3-state Potts model on the pyrochlore lattice, with J₁, J₂ and J₃

The infinite pyrochlore lattice has sites (0,0,0), (1,1,0), (1,0,1), (0,1,1), repeated with periods (2,2,0), (2,0,2) and (0,2,2), with metric R² = x² + y² + z². Each site has one of 3 colours s, and H = Σ J δ(sᵢ, sⱼ), counting each pair once, with couplings labelled by symmetry class.

class | R² | example | pairs per site
1 | 2 | (0,0,0) to (1,1,0) | 3
2 | 6 | (0,0,0) to (2,−1,1) | 6
3 | 8 | (0,0,0) to (−2,2,0), no site at its midpoint | 3

Bound the ground-state energy per site, E₀, for (J₁, J₂, J₃) = (5, 1, 1), (4, −1, 1), (3, 2, 1), (2, 1, −1), (8, 3, 1) and (12, 3, 1).

With spatial averages P = ⟨δ(sᵢ, sⱼ)⟩, the energy per site is E = 3J₁P₁ + 6J₂P₂ + 3J₃P₃. An inequality that holds in every state of a small cluster can be averaged over all the cluster's symmetry images. That makes it a linear constraint on these moments in any configuration, periodic or not. Below, a, b, c, … are the values on a cluster's sites, in order, and brackets give the classes of their pairs. Each step adds a constraint that the last optimum violates, and minimizes E again. The steps were picked from a wider search, with the final certificate known.

For (5, 1, 1), E = 15P₁ + 6P₂ + 3P₃. Term by term, E ≥ 0 at the moments (P₁, P₂, P₃) = (0, 0, 0).
On the tetrahedron a (−1,−1,0), b (0,0,0), c (1,0,1), d (0,1,1) [ab, bc, bd, cd in class 1; ac, ad in 2], unit weights give ⟨Σ N²⟩ = 4 + 8P₁ + 4P₂ ≥ 4+1+1, or L₁ = −1 + 4P₁ + 2P₂ ≥ 0. Here N is the total weight of the sites of one colour, and 3 integers with a given sum have the least Σ N² when as equal as possible. It was −1 at the last optimum; now linear programming gives E ≥ 3 at (0, 1/2, 0).
On the regular tetrahedron a (0,0,0), b (1,1,0), c (1,0,1), d (0,1,1) [all pairs in class 1], unit weights give ⟨Σ N²⟩ = 4 + 12P₁ ≥ 4+1+1, or L₂ = −1 + 6P₁ ≥ 0. It was −1; now E ≥ 7/2 at (1/6, 1/6, 0).
On the tetrahedron a (0,0,0), b (−2,2,0), c (0,1,1), d (−2,0,2) [ac in 1; bc, cd in 2; ab, ad, bd in 3], unit weights give ⟨Σ N²⟩ = 4 + 2P₁ + 4P₂ + 6P₃ ≥ 4+1+1, or L₃ = −1 + P₁ + 2P₂ + 3P₃ ≥ 0. It was −1/2; now E ≥ 4 at (1/6, 1/6, 1/6).
On a (1,1,0), b (2,2,0), c (1,0,1), d (0,1,1), e (2,0,2) [ab, ac, ad, cd, ce in 1; ae, bc, bd, de in 2; be in 3], unit weights give ⟨Σ N²⟩ = 5 + 10P₁ + 8P₂ + 2P₃ ≥ 4+4+1, or L₄ = −2 + 5P₁ + 4P₂ + P₃ ≥ 0. It was −1/3; now E ≥ 22/5 at (1/6, 4/15, 1/10).
On a (1,1,0), b (2,2,0), c (1,0,1), d (2,0,2), e (0,2,2) [ab, ac, cd in 1; ad, ae, bc, ce in 2; bd, be, de in 3], unit weights give ⟨Σ N²⟩ = 5 + 6P₁ + 8P₂ + 6P₃ ≥ 4+4+1, or L₅ = −2 + 3P₁ + 4P₂ + 3P₃ ≥ 0. It was −2/15; now E ≥ 9/2 at (1/6, 1/4, 1/6).
The certificate is E − 9/2 = (3/2)L₂ + (3/4)L₄ + (3/4)L₅, in which no term is negative. From above, a search of periodic cells suggests colour 1 at (0,−2,−2), (2,0,−2), (1,3,−2), (0,0,0), (2,2,0), (−1,3,0), (1,5,0), (2,−1,1), (0,1,1), (3,2,1), (1,4,1), (0,−1,3), (3,0,3), (−2,1,3), (1,2,3), (1,1,4); colour 2 at (1,−1,−2), (3,1,−2), (0,2,−2), (0,−1,−1), (3,0,−1), (1,2,−1), (1,0,1), (−1,2,1), (2,3,1), (0,5,1), (1,−1,2), (−2,0,2), (3,1,2), (0,2,2), (0,0,4), (0,1,5); otherwise colour 3, with periods (4,4,0), (4,−4,0), (2,0,6) (48-site cell). Per cell 24 of 144, 72 of 288 and 24 of 144 pairs are alike, which matches the optimum, so E₀ = 9/2.
Relative to the ordering energy (a uniformly random configuration’s energy minus this one’s), 8 − 9/2 = 7/2, the gap went 129%, 43%, 29%, 14%, 2.9%, 0, and dropping one constraint reopens it to 43% (L₂), 4.8% (L₄) or 2.9% (L₅). For general couplings the multipliers are (J₁ − 3J₂ + J₃)/2 on L₂, (9J₂ − 6J₃)/4 on L₄ and (6J₃ − 3J₂)/4 on L₅. Varying J₂ alone, the proof holds for 2/3 ≤ J₂ ≤ 2. Above 2 the structure is beaten by colour 1 where z ≡ 0 mod 3; colour 2 for 1; otherwise colour 3 (12-site cell), with moments (1/3, 0, 1/3).

For (4, −1, 1), E = 12P₁ − 6P₂ + 3P₃. With L₁ to L₅, E ≥ −4 at (1/6, 1, 0).
On (2,2,0), (0,1,1), (2,0,2) [ab, bc in 2; ac in 3], weights 1, −1, 1 give ⟨Σ N²⟩ = 3 − 4P₂ + 2P₃ ≥ 1, or L₆ = 1 − 2P₂ + P₃ ≥ 0. It was −1; now E ≥ −1 at (1/6, 1, 1).
The certificate is E + 1 = 2L₂ + 3L₆. Take colour 1 at (0,0,0), (2,3,1), (3,1,2), (1,2,3); colour 2 at (2,2,0), (0,1,1), (1,3,2), (3,0,3); otherwise colour 3, with periods (4,0,0), (0,4,0), (0,0,4) (16-site cell). Per cell 8 of 48, 56 of 96 and 8 of 48 pairs are alike, and the moments are (1/6, 7/12, 1/6), so E₀ = −1.
Relative to the ordering energy, 3 + 1 = 4, the gap went 75%, 0, and dropping one constraint reopens it to 50% (L₂) or 75% (L₆). The simpler choice of colour 1 where 3x + z ≡ 0, 3 mod 6; colour 2 for 1, 5; otherwise colour 3 (12-site cell) has moments (2/9, 1/9, 5/9), so the certificate's nonzero terms are L₂ = 1/3 and L₆ = 4/3, and it lies 2·(1/3) + 3·(4/3) = 14/3 above the lower bound.

For (3, 2, 1), E = 9P₁ + 12P₂ + 3P₃. With L₁ to L₆, E ≥ 4 at (1/3, 0, 1/3).
The certificate is E − 4 = (3/2)L₄ + (1/2)L₅ + 4P₂. Take colour 1 where z ≡ 0 mod 3; colour 2 for 1; otherwise colour 3 (12-site cell). Per cell 12 of 36, 0 of 72 and 12 of 36 pairs are alike, which matches the optimum, so E₀ = 4.
Relative to the ordering energy, 8 − 4 = 4, dropping one constraint reopens the gap to 13% (L₄) or 3.6% (L₅). For general couplings the multipliers are (3J₁ − 3J₃)/4 on L₄, (5J₃ − J₁)/4 on L₅ and 6J₂ − 2J₁ − 2J₃ on P₂. Varying J₃ alone, the proof holds for 3/5 ≤ J₃ ≤ 3.

For (2, 1, −1), E = 6P₁ + 6P₂ − 3P₃. With L₁ to L₆, E ≥ −3/2 at (1/4, 0, 1).
On (2,−2,0), (0,0,0), (1,0,1) [bc in 1; ac in 2; ab in 3], weights 1, −1, 1 give ⟨Σ N²⟩ = 3 − 2P₁ + 2P₂ − 2P₃ ≥ 1, or L₇ = 1 − P₁ + P₂ − P₃ ≥ 0. It was −1/4; now E ≥ −1 at (1/6, 1/6, 1).
The certificate is E + 1 = 2L₁ + 2L₇ + (1 − P₃). Take colour 1 at (0,1,1); colour 2 at (1,1,0); otherwise colour 3, with periods (2,2,0), (2,0,2), (0,2,2) (4-site cell). Per cell 2 of 12, 4 of 24 and 12 of 12 pairs are alike, which matches the optimum, so E₀ = −1.
Relative to the ordering energy, 3 + 1 = 4, the gap went 13%, 0, and dropping one constraint reopens it to 7.5% (L₁) or 13% (L₇). As P₂ = 1/6 + (1/6)L₁ + (2/3)L₇ − (2/3)(1 − P₃), any configuration within ε of E₀ has 1/6 − (2/3)ε ≤ P₂ ≤ 1/6 + (1/3)ε.

For (8, 3, 1), E = 24P₁ + 18P₂ + 3P₃. With L₁ to L₇, E ≥ 33/4 at (1/4, 0, 3/4).
On a (1,1,0), b (2,2,0), c (1,0,1), d (3,2,1), e (2,0,2) [ab, ac, bd, ce in 1; ad, ae, bc, de in 2; be, cd in 3], weights 1, −1, −1, 1, 1 give ⟨Σ N²⟩ = 5 − 8P₁ + 8P₂ − 4P₃ ≥ 1, or L₈ = 1 − 2P₁ + 2P₂ − P₃ ≥ 0. It was −1/4; now E ≥ 25/3 at (2/9, 1/18, 2/3).
On (4,0,0), (2,2,0), (1,0,1) [bc in 2; ab in 3; ac in a further class 4, with R² = 10], weights −1, 1, 1 give ⟨Σ N²⟩ = 3 + 2P₂ − 2P₃ − 2P₄ ≥ 1, or 1 + P₂ − P₃ − P₄ ≥ 0. On the tetrahedron a (2,1,−1), b (3,−1,0), c (0,0,0), d (1,0,1) [cd in 1; ab, ac, ad, bd in 2; bc in 4], unit weights give ⟨Σ N²⟩ = 4 + 2P₁ + 8P₂ + 2P₄ ≥ 4+1+1, or −1 + P₁ + 4P₂ + P₄ ≥ 0. Adding these two cancels P₄ and leaves L₉ = P₁ + 5P₂ − P₃ ≥ 0. It was −1/6; now E ≥ 67/8 at (5/24, 1/12, 5/8).
On a cluster of 12 sites, optimized weights (not listed), checked on all 3¹² states, give L₁₀ = −12 + 36P₁ + 26P₂ + 3P₃ ≥ 0. It was −11/24; now E ≥ 60/7 at (1/6, 5/28, 19/42).
The certificate is E − 60/7 = (12/7)L₄ + (3/7)L₁₀. Take colour 1 where z ≡ 0 mod 3; colour 2 for 1; otherwise colour 3 (12-site cell). Per cell 12 of 36, 0 of 72 and 12 of 36 pairs are alike, and the moments are (1/3, 0, 1/3), so 60/7 ≤ E₀ ≤ 9. The gap, (3/7)·1 = 3/7, comes from L₁₀ = 1. The search did not close it.
Relative to the ordering energy, 15 − 9 = 6, the gap went 13%, 11%, 10%, 7.1%, and dropping one constraint widens it to 11% (L₄) or 10% (L₁₀). The simpler choice of colour 1 at (0,1,1); colour 2 at (1,1,0); otherwise colour 3, with periods (2,2,0), (2,0,2), (0,2,2) (4-site cell) has moments (1/6, 1/6, 1), so the certificate's nonzero terms are L₄ = 1/2 and L₁₀ = 4/3, and it lies (12/7)·(1/2) + (3/7)·(4/3) = 10/7 above the lower bound.

For (12, 3, 1), E = 36P₁ + 18P₂ + 3P₃. With L₁ to L₁₀, E ≥ 74/7 at (1/6, 5/28, 19/42).
The certificate is E − 74/7 = 2L₂ + (12/7)L₄ + (3/7)L₁₀. Take colour 1 at (1,1,−4), (−1,1,−2), (1,3,−2), (1,1,0), (1,5,0), (−1,1,2), (1,3,2), (1,1,4); colour 2 at (1,0,−3), (0,2,−2), (0,0,0), (0,4,0), (0,1,1), (1,4,1), (0,−1,3), (−1,0,3), (1,2,3), (0,3,3), (0,1,5), (0,2,6); otherwise colour 3, with periods (2,−2,0), (4,4,0), (2,2,8) (32-site cell). Per cell 16 of 96, 32 of 192 and 64 of 96 pairs are alike, and the moments are (1/6, 1/6, 2/3), so 74/7 ≤ E₀ ≤ 11. The gap, (12/7)·(1/6) + (3/7)·(1/3) = 3/7, comes from L₄ = 1/6 and L₁₀ = 1/3. The search did not close it.
Relative to the ordering energy, 19 − 11 = 8, the gap is 5.4%, and dropping one constraint widens it to 25% (L₂), 8.0% (L₄) or 6.3% (L₁₀). The simpler choice of colour 1 at (1,3,−2), (1,1,0), (1,5,0), (0,1,1), (1,4,1), (−1,0,3), (0,3,3), (1,1,4); colour 2 at (0,3,−1), (0,0,0), (0,4,0), (−1,1,2), (1,3,2), (0,−1,3), (1,2,3), (1,0,5); otherwise colour 3, with periods (2,−2,0), (4,4,0), (2,0,6) (24-site cell) has moments (1/6, 17/72, 13/36), so the certificate's nonzero terms are L₄ = 5/36 and L₁₀ = 11/9, and it lies (12/7)·(5/36) + (3/7)·(11/9) = 16/21 above the lower bound.

The searches whose results were kept took 1 s.